Local energies for Rydberg atoms with blockade on a graph of five sites and eight bonds

The bonds ⟨ij⟩ are 1–2, 1–3, 2–3, 2–4, 2–5, 3–4, 3–5, 4–5. Each atom is 0 or 1 (excited, at energy δ), and bonded atoms are never both excited. Each allowed flip has amplitude −g. Enclose the lowest eigenvalue E₀ for
  (a) g = 1; δ = −1
  (b) g = 2; δ = 1
  (c) g = 3; δ = 1

Bounds are rounded outwards (lower ones down, upper ones up). Percentages come from the rounded numbers as printed.

(a) No off-diagonal element is positive, so by Perron–Frobenius some ground state is nonnegative and has every symmetry. Up to the site permutations (2 3) and (4 5), the amplitudes (with their weights) are ψ₁ on 00000 (1), ψ₂ on 10000 (1), ψ₃ on 01000 (2), ψ₄ on 00010 (2), ψ₅ on 10010 (2). The weight w counts the configurations that share an amplitude. H is symmetric for the squared norm Σ wψ², and ⟨H⟩ = Σ wψ(Hψ)/Σ wψ². On the amplitudes, H acts as
  (Hψ)₁ = −ψ₂ − 2ψ₃ − 2ψ₄
  (Hψ)₂ = −ψ₁ − ψ₂ − 2ψ₅
  (Hψ)₃ = −ψ₁ − ψ₃
  (Hψ)₄ = −ψ₁ − ψ₄ − ψ₅
  (Hψ)₅ = −ψ₂ − ψ₄ − 2ψ₅
The row sums are −5, −4, −2, −3, −4, so E₀ ≥ −5 (Gershgorin).

For any positive ψ, the lowest level is a weighted average of the entry-by-entry ratios Hψ/ψ, as the overlap of ψ with that nonnegative ground state shows. So the least ratio is a lower bound (Barta), while ⟨H⟩ is an upper bound. ψ = (5, 6, 2, 4, 6) gives Hψ = (−18, −23, −7, −15, −22), with ratios of about −3.6, −3.83, −3.5, −3.75, −3.67. The least gives E₀ ≥ −23/6 ≥ −3.8334, and ⟨H⟩ = (−90 − 138 − 28 − 120 − 264)/(25 + 36 + 8 + 32 + 72) = −640/173 ≤ −3.6994.

ψ = (16, 20, 6, 13, 19) gives Hψ = (−58, −74, −22, −48, −71), with ratios of about −3.625, −3.7, −3.67, −3.69, −3.74. The least gives E₀ ≥ −71/19 ≥ −3.7369, and ⟨H⟩ = (−928 − 1480 − 264 − 1248 − 2698)/(256 + 400 + 72 + 338 + 722) = −1103/298 ≤ −3.7013.

ψ = (58, 75, 22, 48, 72) gives Hψ = (−215, −277, −80, −178, −267), with ratios of about −3.71, −3.69, −3.64, −3.71, −3.71. The least gives E₀ ≥ −89/24 ≥ −3.7084, and ⟨H⟩ = (−12470 − 20775 − 3520 − 17088 − 38448)/(3364 + 5625 + 968 + 4608 + 10368) ≤ −3.7019.

Hence −3.7084 ≤ E₀ ≤ −3.7019, a gap of 0.38% of the trial energy's depth below the best unsymmetrized configuration (at −2). Numerically (uncertified) E₀ ≈ −3.70205, so the lower bound has 98% of the slack.

(b) Now
  (Hψ)₁ = −2ψ₂ − 4ψ₃ − 4ψ₄
  (Hψ)₂ = −2ψ₁ + ψ₂ − 4ψ₅
  (Hψ)₃ = −2ψ₁ + ψ₃
  (Hψ)₄ = −2ψ₁ + ψ₄ − 2ψ₅
  (Hψ)₅ = −2ψ₂ − 2ψ₄ + 2ψ₅
The row sums are −10, −5, −1, −3, −2, so E₀ ≥ −10.

ψ = (6, 4, 2, 3, 2) gives Hψ = (−28, −16, −10, −13, −10), with ratios of about −4.67, −4, −5, −4.33, −5. The least gives E₀ ≥ −5, and ⟨H⟩ = (−168 − 64 − 40 − 78 − 40)/(36 + 16 + 8 + 18 + 8) = −195/43 ≤ −4.5348.

ψ = (19, 11, 7, 9, 6) gives Hψ = (−86, −51, −31, −41, −28), with ratios of about −4.53, −4.64, −4.43, −4.56, −4.67. The least gives E₀ ≥ −14/3 ≥ −4.6667, and ⟨H⟩ = (−1634 − 561 − 434 − 738 − 336)/(361 + 121 + 98 + 162 + 72) = −3703/814 ≤ −4.5491.

ψ = (75, 45, 27, 36, 25) gives Hψ = (−342, −205, −123, −164, −112), with ratios of about −4.56, −4.56, −4.56, −4.56, −4.48. The least gives E₀ ≥ −4.56, and ⟨H⟩ = (−25650 − 9225 − 6642 − 11808 − 5600)/(5625 + 2025 + 1458 + 2592 + 1250) = −2357/518 ≤ −4.5501.

Hence −4.56 ≤ E₀ ≤ −4.5501, a gap of 0.22% of the trial energy's depth below the best unsymmetrized configuration (at 0). Numerically E₀ ≈ −4.55029, so the lower bound has 98% of the slack.

(c) Now
  (Hψ)₁ = −3ψ₂ − 6ψ₃ − 6ψ₄
  (Hψ)₂ = −3ψ₁ + ψ₂ − 6ψ₅
  (Hψ)₃ = −3ψ₁ + ψ₃
  (Hψ)₄ = −3ψ₁ + ψ₄ − 3ψ₅
  (Hψ)₅ = −3ψ₂ − 3ψ₄ + 2ψ₅
The row sums are −15, −8, −2, −5, −4, so E₀ ≥ −15.

ψ = (5, 3, 2, 3, 2) gives Hψ = (−39, −24, −13, −18, −14), with ratios −7.8, −8, −6.5, −6, −7. The least gives E₀ ≥ −8, and ⟨H⟩ = (−195 − 72 − 52 − 108 − 56)/(25 + 9 + 8 + 18 + 8) = −483/68 ≤ −7.1029.

ψ = (18, 12, 7, 9, 7) gives Hψ = (−132, −84, −47, −66, −49), with ratios of about −7.33, −7, −6.71, −7.33, −7. The least gives E₀ ≥ −22/3 ≥ −7.3334, and ⟨H⟩ = (−2376 − 1008 − 658 − 1188 − 686)/(324 + 144 + 98 + 162 + 98) = −2958/413 ≤ −7.1622.

ψ = (79, 51, 29, 40, 30) gives Hψ = (−567, −366, −208, −287, −213), with ratios of about −7.18, −7.18, −7.17, −7.175, −7.1. The least gives E₀ ≥ −567/79 ≥ −7.1773, and ⟨H⟩ = (−44793 − 18666 − 12064 − 22960 − 12780)/(6241 + 2601 + 1682 + 3200 + 1800) ≤ −7.1671.

Hence −7.1773 ≤ E₀ ≤ −7.1671, a gap of 0.14% of the trial energy's depth below the best unsymmetrized configuration (at 0). Numerically E₀ ≈ −7.1672, so the lower bound has over 99% of the slack.